Bound states of a waveguide link with two leads

· · · · A · · ·
· · B C D · · ·
· E F G · · · ·
· · · H I · · ·
· J K L M N O P
← Q R S · T · ↓
· · U · · · · ·

A to U are unit squares. Each arrow continues its row or column to infinity. With hard walls, bound the eigenvalues λₙ of −∇² below the continuum.

Bounds are rounded outwards (lower ones down, upper ones up). Gaps and binding energies come from the printed numbers.

The leads are 1 wide, so the continuum's edge is π² = 9.869604. Hersch's method gives each shared border its own number p, and adds p∫ψ² over that border to the energy on one side and −p∫ψ² on the other, which changes nothing in total. Each piece then separates into intervals with these Robin coefficients at their ends (∞ at walls), and λ₁ is at least the lowest piece's level. The table gives each interval's two coefficients and its ground state, with rounded constants and coordinates measured within the piece, and adds up the exact levels, each rounded down.

piece | x ends: ground state | y ends: ground state | level ≥
A | (∞, ∞): sin(πx) | (−2.7, ∞): sinh(2.67(1−y)) | 9.86 − 7.16 = 2.70
B | (∞, 0.3): sin(1.74x) | (−1.1, ∞): sinh(0.553(1−y)) | 3.03 − 0.31 = 2.72
C | (−0.3, 1.9): sin(0.813(1−x) + 0.40) | (−0.3, ∞): sin(1.35(1−y)) | 0.66 + 1.82 = 2.48
D | (−1.9, ∞): sinh(1.80(1−x)) | (∞, 2.7): sin(2.41y) | −3.24 + 5.81 = 2.57
E | (∞, −2.7): sinh(2.67x) | (∞, ∞): sin(πy) | −7.16 + 9.86 = 2.70
F | (2.7, −1.3): sinh(1.22x + 0.49) | (∞, 1.1): sin(2.06y) | −1.48 + 4.24 = 2.76
G | (1.3, ∞): sin(2.12(1−x)) | (−1.3, 0.3): cosh(1.41(1−y) + 0.22) | 4.49 − 1.98 = 2.51
H | (∞, 0.6): sin(1.88x) | (−1, 1.3): sinh(0.956(1−y) + 0.94) | 3.53 − 0.92 = 2.61
I | (−0.6, ∞): sin(1.05(1−x)) | (−0.4, ∞): sin(1.26(1−y)) | 1.10 + 1.59 = 2.69
J | (∞, −0.6): sin(1.05x) | (−0.4, ∞): sin(1.26(1−y)) | 1.10 + 1.59 = 2.69
K | (0.6, −0.4): sinh(0.194x + 0.33) | (0.1, ∞): sin(1.63(1−y)) | −0.04 + 2.66 = 2.62
L | (0.4, 0.9): cos(1.06x − 0.36) | (0.6, 1): cos(1.18y − 0.47) | 1.12 + 1.38 = 2.50
M | (−0.9, 1.8): sinh(0.747(1−x) + 0.44) | (∞, 0.4): sin(1.79y) | −0.56 + 3.20 = 2.64
N | (−1.8, 2.7): sinh(1.78(1−x) + 0.79) | (2.7, ∞): sin(2.41(1−y)) | −3.17 + 5.81 = 2.64
O | (−2.7, 1.9): cosh(2.70(1−x) + 0.87) | (∞, ∞): sin(πy) | −7.32 + 9.86 = 2.54
P | (−1.9, ∞): sinh(1.80(1−x)) | (2.7, ∞): sin(2.41(1−y)) | −3.24 + 5.81 = 2.57
Q | (2.7, −1): sinh(0.805x + 0.31) | (∞, 0.4): sin(1.79y) | −0.65 + 3.20 = 2.55
R | (1, 0.5): cos(1.14x − 0.72) | (2.7, −0.1): sin(1.09y + 0.39) | 1.29 + 1.19 = 2.48
S | (−0.5, ∞): sin(1.17(1−x)) | (∞, −0.6): sin(1.05y) | 1.35 + 1.10 = 2.45
T | (∞, ∞): sin(πx) | (∞, −2.7): sinh(2.67y) | 9.86 − 7.16 = 2.70
U | (∞, ∞): sin(πx) | (∞, −2.7): sinh(2.67y) | 9.86 − 7.16 = 2.70

The leads at P and Q, with p = −2.7, have π² − 2.7² ≥ 2.57. So λ₁ ≥ 2.45.

Cutting off a lead 1.5 widths down with a Robin wall of coefficient κ leaves a tail that costs at least its threshold minus κ². So λₙ is at least the smaller of that and the cut region's n-th level, which finite elements bound by Lehmann–Goerisch. The same functions, with tails that decay at the rate κ, give upper bounds. Binding is the edge minus the upper bound.

n | κ | lower | upper | binding/edge | gap/binding
1 | 2.634 | 2.92576 | 2.92580 | 70.4% | 0.00058%
2 | 2.396 | 4.12744 | 4.12748 | 58.2% | 0.00070%
3 | 2.338 | 4.40079 | 4.40083 | 55.4% | 0.00073%
4 | 1.831 | 6.51463 | 6.51472 | 34.0% | 0.0027%
5 | 1.418 | 7.85720 | 7.85761 | 20.4% | 0.020%
6 | 1.043 | 8.78000 | 8.78017 | 11.0% | 0.016%
7 | 0.977 | 8.91449 | 8.91465 | 9.68% | 0.017%
8 | 0.8004 | 9.22850 | 9.22869 | 6.49% | 0.030%
9 | 0.4911 | 9.62804 | 9.62829 | 2.45% | 0.10%

Neumann cuts at the arrows' tails leave level 10 at or above 10.02, so exactly nine levels lie below the edge. The maps give the trial probabilities in percent (uncertified), with the sign of ψ, or ± where both signs matter.

n = 1, with under 1% in the leads:
 ·  ·  · <1  ·  ·  ·
 · <1 <1 <1  ·  ·  ·
<1 <1 <1  ·  ·  ·  ·
 ·  ·  4  2  ·  ·  ·
 6 21 20  4 <1 <1 <1
 7 25 10  · <1  ·  ·
 ·  1  ·  ·  ·  ·  ·

n = 2, with under 1% in the leads:
  ·   ·   ·  <1   ·   ·   ·
  ·  +7  +9  +1   ·   ·   ·
 <1 +10 +13   ·   ·   ·   ·
  ·   · +13  +9   ·   ·   ·
 −3  −3 +10 +10  +1  <1  <1
 −4  −7  <1   ·  <1   ·   ·
  ·  <1   ·   ·   ·   ·   ·

n = 3, with under 1% in the leads:
  ·   ·   ·  <1   ·   ·   ·
  · +13 +15  +1   ·   ·   ·
 <1 +15 +14   ·   ·   ·   ·
  ·   ·  −6  −6   ·   ·   ·
 +2  +2  −9  −9  −1  <1  <1
 +3  +4  <1   ·  <1   ·   ·
  ·  <1   ·   ·   ·   ·   ·

n = 4, with 2% in the leads:
  ·   ·   ·  <1   ·   ·   ·
  ·  <1  <1  <1   ·   ·   ·
 <1  <1  <1   ·   ·   ·   ·
  ·   ·  +4  +7   ·   ·   ·
+14  ±7 −14  +5  +2  <1  <1
+22  ±8 −15   ·  <1   ·   ·
  ·  <1   ·   ·   ·   ·   ·

n = 5, with 1% in the leads:
  ·   ·   ·  <1   ·   ·   ·
  ·  <1  <1  <1   ·   ·   ·
 <1  <1  −1   ·   ·   ·   ·
  ·   ·  −8  ±1   ·   ·   ·
 −1  <1  −2 +12 +50 +10  +2
 <1  +1  +1   · +10   ·   ·
  ·  <1   ·   ·   ·   ·   ·

n = 6, with under 1% in the leads:
  ·   ·   ·  +7   ·   ·   ·
  ·  ±3 +30 +32   ·   ·   ·
 −3 −19  ±3   ·   ·   ·   ·
  ·   ·  −1  <1   ·   ·   ·
 <1  <1  +1  <1  <1  <1  <1
 <1  −1  <1   ·  <1   ·   ·
  ·  <1   ·   ·   ·   ·   ·

n = 7, with 1% in the leads:
  ·   ·   ·  <1   ·   ·   ·
  ·  −1  ±1  +1   ·   ·   ·
 <1  −2  +2   ·   ·   ·   ·
  ·   ·  +5  +4   ·   ·   ·
 −9 −11 −12  ±1  <1  <1  <1
 ±2 +34  +4   ·  <1   ·   ·
  · +10   ·   ·   ·   ·   ·

n = 8, with 23% in the leads:
  ·   ·   ·  <1   ·   ·   ·
  ·  −2  <1  <1   ·   ·   ·
 <1  ±1  +5   ·   ·   ·   ·
  ·   ·  +8  ±1   ·   ·   ·
 <1  +1  ±1  −7  ±1 +15 +35
 <1  <1  <1   ·  <1   ·   ·
  ·  <1   ·   ·   ·   ·   ·

n = 9, with 19% in the leads:
  ·   ·   ·  <1   ·   ·   ·
  ·  −4  ±1  <1   ·   ·   ·
 −1  ±2 +12   ·   ·   ·   ·
  ·   · +10  ±1   ·   ·   ·
 ±1  +8  ±3  −6  +8  ±2  −9
 −6  ±2  −1   ·  +3   ·   ·
  ·  −1   ·   ·   ·   ·   ·